Which occupied and virtual blocks of T1 and T2 matter: 6 electrons in 5 orbitals of dioxirane with its C–O3 bond stretched to 1.80 Å

Dioxirane (CH₂O₂, SMILES C1OO1, with its heavy atoms numbered from the left), with its C–O3 bond stretched from 1.36 to 1.80 Å. Its heavy atoms lie in the xy plane. Bond lengths in Å: O2–O3 1.44. We keep 6 electrons in 5 localized RHF/cc-pVDZ orbitals, and freeze the other 18. Filled in the mean field: 1 = σ(O2–O3), 2 = p(C) + p(O3), 3 = pz(O3). Empty: 4 = σ*(C–O3), 5 = σ*(O2–O3).

H = Σ h_pq E_pq + ½ Σ (pq|rs)(E_pq E_rs − δ_qr E_ps), where E_pq = a_p†a_q + b_p†b_q, and a and b annihilate up and down electrons. Our bounds are for this finite model, defined by these rounded integrals, with h_pq = h_qp, (pq|rs) = (qp|rs) = (rs|pq) and all others zero. All energies are in millihartree.
h11 = −3584, h22 = −3323, h33 = −3545, h44 = −2293, h55 = −3053, h12 = −58, h14 = 261, h15 = 538, h24 = −565, h25 = 38, h45 = −147
(11|11) = 702, (11|22) = 503, (11|33) = 526, (11|44) = 439, (11|55) = 660, (22|22) = 628, (22|33) = 624, (22|44) = 466, (22|55) = 552, (33|33) = 795, (33|44) = 418, (33|55) = 609, (44|44) = 552, (44|55) = 424, (55|55) = 702
(12|12) = 37, (13|13) = 23, (14|14) = 43, (15|15) = 199, (23|23) = 32, (24|24) = 126, (25|25) = 29, (34|34) = 12, (35|35) = 30, (45|45) = 26
(11|12) = 37, (11|14) = −81, (11|15) = 28, (11|24) = 49, (11|25) = 18, (11|45) = −19, (22|14) = −27, (22|15) = −130, (22|24) = 128, (22|25) = −15, (22|45) = 29, (33|12) = 19, (33|14) = −54, (33|15) = −174, (33|24) = 169, (33|25) = −23, (33|45) = 40, (44|12) = −37, (44|14) = 31, (44|15) = −28, (44|24) = −35, (44|25) = 8, (44|45) = 14, (55|12) = 41, (55|14) = −87, (55|15) = −40, (55|24) = 107, (55|25) = 3, (55|45) = −3
(12|14) = −18, (12|15) = 13, (12|24) = 22, (12|25) = −17, (12|45) = −17, (13|23) = −1, (13|34) = −5, (13|35) = −24, (14|15) = −8, (14|24) = −42, (14|25) = −11, (14|45) = 4, (15|24) = −83, (15|25) = 32, (15|45) = −59, (23|34) = 16, (23|35) = −1, (24|25) = −12, (24|45) = 18, (25|45) = 3, (34|35) = 6

We want the energy E of the lowest singlet to within 0.5, using only some blocks of the three-index conditions. A block takes each factor from one class of the mean field's orbitals: occupied (o), {1,2,3}; virtual (v), {4,5}. The variational 2-RDM (two-electron reduced density matrix) lower bound, or bootstrap, is a semidefinite program. Its unknowns are the one- and two-body moments (expectation values), and it minimizes ⟨H⟩ under conditions that the true state meets. The moments that it finds, the minimizer, need not be those of any state. They can be taken real, and averaged over spin rotations and the changes of orbitals' signs that leave H unchanged. We start with the sum rules ⟨N⟩ = 6, ⟨E_pq N⟩ = 6⟨E_pq⟩ and ⟨S²⟩ = 0, and with ⟨O†O⟩ ≥ 0 for every O that removes two electrons (the P condition), adds two (Q) or moves one (G). At each step we try further conditions, shortlist them, and from that list keep the cheapest that meets the target, or else the cheapest that gains at least three quarters as much as the best. A new block can be a matrix of its own, or share one with other blocks, which adds the entries between them. If it joins the last matrix that we kept, we count only the rise in cost.

For orbital 1, say, α1 = a1†a1, β1 = b1†b1, α1′ = 1 − α1, n1 = E11, m1 = 2 − n1, S1 is its spin, and z1 and d1 project on zero and double occupation. A configuration lists the number of electrons in each orbital. The upper bound comes from a trial state, here the lowest singlet eigenvector, at −12418.63. Its main configurations, with their weights rounded down, are 22200 93.2%, 20220 2.1%, 02202 1.3%, 21210 1.1%, 11211 1.0%, 11220 0.34%. Numbers are computed in floating point unless they are called proved. Proved bounds are rounded outwards. Unproved energies and gains can be off by 1 in their last digit, as we round them so that they add up. Working uses the printed numbers, an expectation value given without working uses the unrounded moments, and a 0 may be a small number rounded.

Step 1. P, Q and G give −12422.29, which leaves a gap of 3.66. We show a few of the moments, rounded, in units of 10⁻⁴. We mostly pick ones that differ a lot from the trial state's, or that a test below depends on.
moment | meaning | trial state | minimizer
m1m2 | holes in σ(O2–O3) times holes in orbital 2 | 208 | 436
m1n5 | holes in σ(O2–O3) times electrons in σ*(O2–O3) | 732 | 861
m2n4 | holes in orbital 2 times electrons in σ*(C–O3) | 1185 | 1312
n4n5 | electrons in σ*(C–O3) times electrons in σ*(O2–O3) | 156 | 446
E51² | a pair from σ(O2–O3) to σ*(O2–O3) | −2319 | −2520
E41E52 | electrons from σ(O2–O3) to σ*(C–O3) and from orbital 2 to σ*(O2–O3) | −318 | −126
E52E14 | electrons from orbital 2 to σ*(O2–O3) and from σ*(C–O3) to σ(O2–O3) | 5 | 64
Against the trial state, the minimizer changes the terms of H that move no electrons by +4.4. Among the others, it saves most on moving a pair from σ(O2–O3) to σ*(O2–O3) (−4.0), then two electrons from σ(O2–O3) and orbital 2 to σ*(C–O3) and σ*(O2–O3) (−2.6), then two electrons from σ(O2–O3) and orbital 2 to σ*(C–O3) (−1.5).
With K = n4 + n5 electrons excited, ⟨K(K − 1)⟩/⟨K⟩ would be 1 for double excitations alone. It is 0.96 in the trial state and 1.39 in the minimizer, whose excitations come in larger bunches.

To find the numbered tests, we scan thousands of simple three-index inequalities at the minimizer, and pick a few that it breaks, favouring short ones with a large estimated gain.

Erdahl's T1 condition is ⟨O†O + OO†⟩ ≥ 0 for any sum O of products of three annihilators. The three-body terms cancel.
(1) This tests the amplitude for moving two electrons from σ(O2–O3) and orbital 2 to σ*(C–O3) with the T1 operators u = a2a4b4, v = b1a4a5 and w = a1a2b2, writing (u,v) for ⟨u†v + vu†⟩.
(u,u) = ⟨α2α4β4 + α2′α4′β4′⟩ = ⟨½ m2 + d4 − ½ m2n4⟩ = ½(785) + 286 − ½(1312) = 22.5
(v,v) = ⟨β1α4α5 + β1′α4′α5′⟩ = ⟨½ m1 − ¼ m1n4 − ¼ m1n5 + ¼ n4n5 − ⅓ S1·S4 − ⅓ S1·S5 + ⅓ S4·S5⟩ = ½(512) − ¼(469) − ¼(861) + ¼(446) − ⅓(41) − ⅓(−79) + ⅓(−61) ≈ 27.3
(w,w) = ⟨α1α2β2 + α1′α2′β2′⟩ = ⟨1 − ½ m1 − m2 + z2 + ½ m1m2⟩ = 10000 − ½(512) − 785 + 264 + ½(436) = 9441
(u,v) = ⟨−a5†b1†b4a2⟩ = ⟨−⅙ E12E54 − ⅓ E52E14⟩ = −⅙(72) − ⅓(64) ≈ −33
(u,w) = ⟨−a4†b4†b2a1⟩ = ⟨−½ E41E42⟩ = −½(992) = −496
(v,w) = 0
For O = 19u + 13v + w, (O,O) = 361(22.5) + 169(27.3) + 9441 + 494(−33) + 38(−496) + 26(0) ≈ −12973, which is impossible. The trial state gives 7384.

T2 is like T1, but for products of a creator followed by two annihilators.
(2) This tests the amplitude for moving two electrons from orbital 2 and σ*(C–O3) to σ(O2–O3) and σ*(O2–O3) with the T2 operators u = b2†a1a5, v = b5†a4a5 and w = b4†a1a5.
(u,u) = ⟨α1β2′α5 + α1′β2α5′⟩ = ⟨½ m1 − ¼ m1m2 − ¼ m1n5 + ¼ m2n5 + ⅓ S1·S2 + ⅓ S1·S5 + ⅓ S2·S5⟩ = ½(512) − ¼(436) − ¼(861) + ¼(445) + ⅓(−86) + ⅓(−79) + ⅓(46) ≈ 3.3
(v,v) = ⟨α4α5β5′ + α4′α5′β5⟩ = ⟨½ n5 − d5 + ⅔ S4·S5⟩ = ½(539) − 206 + ⅔(−61) ≈ 22.8
(w,w) = ⟨α1β4′α5 + α1′β4α5′⟩ = ⟨½ n5 + ¼ m1n4 − ¼ m1n5 − ¼ n4n5 + ⅓ S1·S4 + ⅓ S1·S5 + ⅓ S4·S5⟩ = ½(539) + ¼(469) − ¼(861) − ¼(446) + ⅓(41) + ⅓(−79) + ⅓(−61) = 27
(u,v) = ⟨−a1†b5†b2a4⟩ = ⟨−⅙ E12E54 − ⅓ E52E14⟩ = −⅙(72) − ⅓(64) ≈ −33
(u,w) = ⟨b4†b2α1′ − b4†b2α5⟩ = ⟨⅓ E42m1 − ⅓ E42n5 − ⅙ E41E12 − ⅙ E52E45⟩ = ⅓(−75) − ⅓(−44) − ⅙(47) − ⅙(−36) ≈ −12.2
(v,w) = ⟨−a4†b4†b5a1⟩ = ⟨−½ E41E45⟩ = −½(45) = −22.5
For O = 2u + 2v + w, (O,O) = 4(3.3) + 4(22.8) + 27 + 8(−33) + 4(−12.2) + 4(−22.5) ≈ −271, which is impossible. The trial state gives 43.

A condition's cost is its number of Lagrange multipliers: one for an equation or inequality, and r(r + 1)/2 for each spin block with r rows, which makes 1000 for P, Q and G. Its least eigenvalue is that of its matrix at the current minimizer, in the moments' units, with a row for each distinct product of operators. Its gain is the rise in the bound when we add it and solve again.
condition | cost | least eigenvalue | gain
T1 on ooo | 37 | 9412 | 0.00
T1 on oov | 192 | −30 | 0.38
T1 on ovv | 84 | −29 | 0.36
T1 on vvv | 3 | 9429 | 0.00
T2 on o†oo | 423 | −5.3 | 0.02
T2 on o†ov | 837 | −48 | 0.71
T2 on o†vv | 84 | 9407 | 0.00
T2 on v†oo | 192 | 9369 | 0.00
T2 on v†ov | 378 | −43 | 0.43
T2 on v†vv | 39 | 22 | 0.00
We keep T2 on o†ov, and the gap falls to 2.95.

Step 2.
moment | meaning | trial state | minimizer
z2 | orbital 2 empty | 232 | 270
m1n4 | holes in σ(O2–O3) times electrons in σ*(C–O3) | 240 | 404
m2n5 | holes in orbital 2 times electrons in σ*(O2–O3) | 233 | 406
n4n5 | electrons in σ*(C–O3) times electrons in σ*(O2–O3) | 156 | 372
E51² | a pair from σ(O2–O3) to σ*(O2–O3) | −2319 | −2473
⟨K(K − 1)⟩/⟨K⟩ is 1.29, against 0.96 in the trial state.

(3) This tests the amplitude for moving an electron from orbital 2 to σ*(C–O3) with the T2 operators u = b2†a1a2, v = b2†a1a4 and w = b4†a4a5.
(u,u) = ⟨α1α2β2′ + α1′α2′β2⟩ = ⟨½ m2 − z2 + ⅔ S1·S2⟩ = ½(798) − 270 + ⅔(−70) ≈ 82
(v,v) = ⟨α1β2′α4 + α1′β2α4′⟩ = ⟨½ m1 − ¼ m1m2 − ¼ m1n4 + ¼ m2n4 + ⅓ S1·S2 + ⅓ S1·S4 + ⅓ S2·S4⟩ = ½(504) − ¼(363) − ¼(404) + ¼(1305) + ⅓(−70) + ⅓(19) + ⅓(−148) ≈ 320
(w,w) = ⟨α4β4′α5 + α4′β4α5′⟩ = ⟨½ n4 − d4 + ⅔ S4·S5⟩ = ½(810) − 291 + ⅔(−43) ≈ 85
(u,v) = ⟨−a4†a2α1′ + a4†a2β2′⟩ = ⟨½ E42m2 − ⅙ E42m1 − ⅙ E41E12⟩ = ½(291) − ⅙(−79) − ⅙(24) ≈ 155
(u,w) = 0
(v,w) = ⟨a5†b2†b4a1⟩ = ⟨⅙ E21E54 + ⅓ E51E24⟩ = ⅙(401) + ⅓(−469) = −89.5
For O = 5u − 3v − 3w, (O,O) = 25(82) + 9(320) + 9(85) − 30(155) − 30(0) + 18(−89.5) = −566, which is impossible. The trial state gives 595.

(4) This tests the amplitude for moving an electron from σ(O2–O3) to σ*(O2–O3) with the T1 operators u = a1a2b5, v = b1a4a5 and w = a1b1a4.
(u,u) = ⟨α1α2β5 + α1′α2′β5′⟩ = ⟨½ n5 + ¼ m1m2 − ¼ m1n5 − ¼ m2n5 + ⅓ S1·S2 − ⅓ S1·S5 − ⅓ S2·S5⟩ = 43
(v,v) = ⟨β1α4α5 + β1′α4′α5′⟩ = ⟨½ m1 − ¼ m1n4 − ¼ m1n5 + ¼ n4n5 − ⅓ S1·S4 − ⅓ S1·S5 + ⅓ S4·S5⟩ = 38
(w,w) = ⟨α1β1α4 + α1′β1′α4′⟩ = ⟨½ n4 + z1 − ½ m1n4⟩ = 373
(u,v) = 0
(u,w) = ⟨−a2†b5†b1a4⟩ = ⟨−⅙ E21E54 − ⅓ E51E24⟩ = 90
(v,w) = ⟨−a5†a1β1′ + a5†a1α4⟩ = ⟨−½ E51m1 + ⅙ E51n4 − ⅙ E41E54⟩ = −102
For O = 2u − 2v − w, (O,O) = 4(43) + 4(38) + 373 − 8(0) − 4(90) + 4(−102) = −71, which is impossible. The trial state gives 116.

From here on we list a block on its own only if its least eigenvalue is negative, and among the six lowest for single blocks. We try only a few shared matrices: up to five that add a block to the last matrix that we kept and, from step 3, up to two that pair new blocks of the other type, T1 or T2. Where there are more to choose from, we compare their least eigenvalues, and favour low ones. We solve with 14 conditions, and list 8.
condition | cost | least eigenvalue | gain
T1 on oov | 192 | −0.25 | 0.00
T1 on ovv | 84 | −1.1 | 0.00
T2 on v†ov | 378 | −4.1 | 0.04
T2 on o†ov and o†oo in one matrix | 1557 | −39 | 1.02
T2 on o†ov and o†vv in one matrix | 570 | −16 | 0.73
T2 on o†ov and v†oo in one matrix | 948 | −16 | 0.34
T2 on o†ov and v†ov in one matrix | 1458 | −38 | 1.43
T2 on o†ov and v†vv in one matrix | 363 | −2.2 | 0.01
The last addition has cut the gain of T1 on oov from 0.38 to 0.00. We keep T2 on o†ov and v†ov in one matrix, and the gap falls to 1.52.

Step 3.
moment | meaning | trial state | minimizer
m3 | holes in pz(O3) | 31 | 51
n4 | electrons in σ*(C–O3) | 756 | 800
n4n5 | electrons in σ*(C–O3) times electrons in σ*(O2–O3) | 156 | 220
E42 | an electron from orbital 2 to σ*(C–O3) | −1283 | −1342
E51E42 | electrons from σ(O2–O3) to σ*(O2–O3) and from orbital 2 to σ*(C–O3) | 1847 | 1928

We solve with 14 conditions, and list 6.
condition | cost | least eigenvalue | gain
T2 on o†ov, v†ov and o†oo in one matrix | 2313 | −11 | 0.35
T2 on o†ov, v†ov and o†vv in one matrix | 894 | −9.1 | 0.75
T2 on o†ov, v†ov and v†oo in one matrix | 1452 | −14 | 0.64
T2 on o†ov, v†ov and v†vv in one matrix | 579 | −5.5 | 0.14
T1 on ooo and oov in one matrix | 379 | −5.0 | 0.05
T1 on oov and ovv in one matrix | 510 | −4.9 | 0.07
We keep T2 on o†ov, v†ov and o†vv in one matrix, and the gap falls to 0.77.

Step 4.
moment | meaning | trial state | minimizer
m3 | holes in pz(O3) | 31 | 43
n5 | electrons in σ*(O2–O3) | 493 | 513
m3n4 | holes in pz(O3) times electrons in σ*(C–O3) | 12 | 32
E51² | a pair from σ(O2–O3) to σ*(O2–O3) | −2319 | −2346
E51E42 | electrons from σ(O2–O3) to σ*(O2–O3) and from orbital 2 to σ*(C–O3) | 1847 | 1935
Against the trial state, the minimizer changes the terms of H that move no electrons by +2.10. Among the others, it saves most on moving two electrons from σ(O2–O3) and orbital 2 to σ*(C–O3) and σ*(O2–O3) (−1.33), then a pair from σ(O2–O3) to σ*(O2–O3) (−0.52).

We solve with 12 conditions, and list 5.
condition | cost | least eigenvalue | gain
T2 on o†ov, v†ov, o†vv and o†oo in one matrix | 2664 | −3.3 | 0.14
T2 on o†ov, v†ov, o†vv and v†oo in one matrix | 1686 | −7.8 | 0.20
T2 on o†ov, v†ov, o†vv and v†vv in one matrix | 681 | −0.97 | 0.02
T1 on ooo and ovv in one matrix | 220 | −2.1 | 0.02
T1 on oov and ovv in one matrix | 510 | −1.3 | 0.02
We keep T2 on o†ov, v†ov, o†vv and v†oo in one matrix, and the gap falls to 0.57.

Step 5.
moment | meaning | trial state | minimizer
m3 | holes in pz(O3) | 31 | 39
S1·S5 | spin correlation of σ(O2–O3) and σ*(O2–O3) | −78 | −83
S2·S4 | spin correlation of orbital 2 and σ*(C–O3) | −154 | −160
E51² | a pair from σ(O2–O3) to σ*(O2–O3) | −2319 | −2339
E51E42 | electrons from σ(O2–O3) to σ*(O2–O3) and from orbital 2 to σ*(C–O3) | 1847 | 1948

We solve with 10 conditions, and list 4.
condition | cost | least eigenvalue | gain
T2 on o†ov, v†ov, o†vv, v†oo and o†oo in one matrix | 3204 | −4.2 | 0.32
T2 on o†ov, v†ov, o†vv, v†oo and v†vv in one matrix | 837 | −3.0 | 0.21
T1 on oov and ovv in one matrix | 510 | −0.66 | 0.01
T1 on ooo and ovv in one matrix | 220 | −0.06 | 0.00
We keep T2 on o†ov, v†ov, o†vv, v†oo and v†vv in one matrix, and the gap falls to 0.36.

T2′ extends T2 by letting each of its two squares add its own single annihilators, on any of the same orbitals, to O.
These five additions cost 5712, and meet the target. For comparison, P, Q and G would leave 0.78 with all of T1 at a cost of 875, or 0.15 with all of T2′ at a cost of 10455.

For the conditions that we kept, the Lagrange multipliers write H as a constant plus terms with nonnegative expectation values (a sum-of-squares certificate, too long to print). Rounding them and the trial state, checking in exact arithmetic and rounding the result outwards proves −12418.99 ≤ E ≤ −12418.62.
Evaluating the certificate in the trial state shows where the remaining gap is, rounded so as to add up: 0.02 in P, 0.02 in Q, 0.16 in G and 0.16 in T2 on o†ov, v†ov, o†vv, v†oo and v†vv in one matrix.